The magnetization curve of the spin-1 XXZ chain with single-ion anisotropy and biquadratic exchange

Each site n ∈ ℤ has a spin Sₙ of length 1 (ħ = 1), and

H = H₀ − h Sᶻ_total, with H₀ = Σₙ [SˣₙSˣₙ₊₁ + SʸₙSʸₙ₊₁ + 0.5 SᶻₙSᶻₙ₊₁ − 0.5 (Sᶻₙ)² − 0.25 (Sₙ·Sₙ₊₁)²].

Bound M, the ground state's Sᶻ per site, for h ≥ 0.

Bounds on energies, M and h are rounded outwards (lower ones down, upper ones up). Widths come from the printed bounds.

Let e(h) be the ground-state energy per site. At h = 1.75, the translates of

K = 0.5 (Sˣ₁Sˣ₂ + Sʸ₁Sʸ₂) + 0.5 (Sˣ₂Sˣ₃ + Sʸ₂Sʸ₃) + 0.25 Sᶻ₁Sᶻ₂ + 0.25 Sᶻ₂Sᶻ₃ − 0.1 (Sᶻ₁)² − 0.3 (Sᶻ₂)² − 0.1 (Sᶻ₃)² − 0.125 (S₁·S₂)² − 0.125 (S₂·S₃)² − 0.4 Sᶻ₁ − 0.95 Sᶻ₂ − 0.4 Sᶻ₃

add up to H. The lowest sectors of K begin at −2.169 for total Sᶻ = −1 (6 states), −2.418 for 0 (7), −2.6343 for 1 (6) and −2.25 for 2 (3). So e(1.75) ≥ −2.635.

Below, L ≤ e comes in the same way from clusters of up to seven spins, with optimized weights. These are separate certificates, which are not printed, and L(1.75) = −2.434 improves on the bound from K. A matrix-product state with ⟨H₀⟩ ≤ ε and magnetization m (both rounded safely) gives e ≤ U = ε − hm, rounded up. Reversing all spins shows that M ≥ 0 for h > 0. A ground state at h is a trial state at h′, so (h′ − h)M ≤ U(h) − L(h′), and the best h′ on each side gives the last column. A cluster certificate proves M = 1 for h > 2.635.

h | ε | m | U | L | proved M
0 | −2.1327 | 0 | −2.1327 | −2.164 | within ±0.11
0.25 | −2.1274 | 0.0391 | −2.1371 | −2.17 | 0 to 0.16
0.5 | −2.111 | 0.0829 | −2.1524 | −2.187 | 0 to 0.20
0.75 | −2.0826 | 0.1282 | −2.1787 | −2.217 | 0.01 to 0.24
1 | −2.0408 | 0.1759 | −2.2167 | −2.253 | 0.06 to 0.28
1.25 | −1.9832 | 0.227 | −2.2669 | −2.297 | 0.10 to 0.34
1.5 | −1.9062 | 0.2829 | −2.3305 | −2.356 | 0.15 to 0.41
1.75 | −1.8033 | 0.3461 | −2.4089 | −2.434 | 0.22 to 0.47
2 | −1.6627 | 0.421 | −2.5047 | −2.532 | 0.29 to 0.55
2.25 | −1.456 | 0.5179 | −2.6212 | −2.64 | 0.37 to 0.65
2.5 | −1.0606 | 0.6832 | −2.7686 | −2.782 | 0.51 to 0.93
2.75 | −0.25 | 1 | −3 | −3 | 1

The trial magnetization rises at every step of this grid until it saturates.

At h = 1.25, the rows 0.5 and 1.75 give (−2.187 + 2.2669)/0.75 ≤ M ≤ (−2.2669 + 2.434)/0.5. That interval depends on the cluster as follows. The row S₁S₂S₃ beats the −2.635 of K on the same cluster, because K has simple weights in place of the optimal ones.

cluster | L(0.5) | L(1.75) | M(1.25) | width, as a part of saturation | time
S₁S₂ | −3.00001 | −3.00001 | 0 to 1 | 100% | 0.04 s
S₁S₂S₃ | −2.308 | −2.627 | 0 to 0.73 | 73% | 0.07 s
S₁…S₄ | −2.282 | −2.478 | 0 to 0.43 | 43% | 0.1 s
S₁…S₅ | −2.216 | −2.456 | 0.06 to 0.38 | 32% | 0.7 s
S₁…S₆ | −2.2 | −2.453 | 0.08 to 0.38 | 30% | 4 s
up to 7 spins | −2.187 | −2.434 | 0.10 to 0.34 | 24% | 8 s

The rounded table can't prove an exactly flat plateau, but it limits how wide one can be. A state of magnetization M has ⟨H₀⟩ ≥ L + hM for every row of the first table. To be a ground state it must lie at or below every trial energy, which is possible only between the fields listed here for chosen values of M.

M | ⟨H₀⟩ ≥ | lowest h | highest h
0 | −2.164 | 0 | (−2.0826 + 2.164)/0.1282 ≤ 0.64
1/2 | −1.515 | (−1.515 + 1.8033)/(0.5 − 0.3461) ≥ 1.87 | (−1.0606 + 1.515)/(0.6832 − 0.5) ≤ 2.49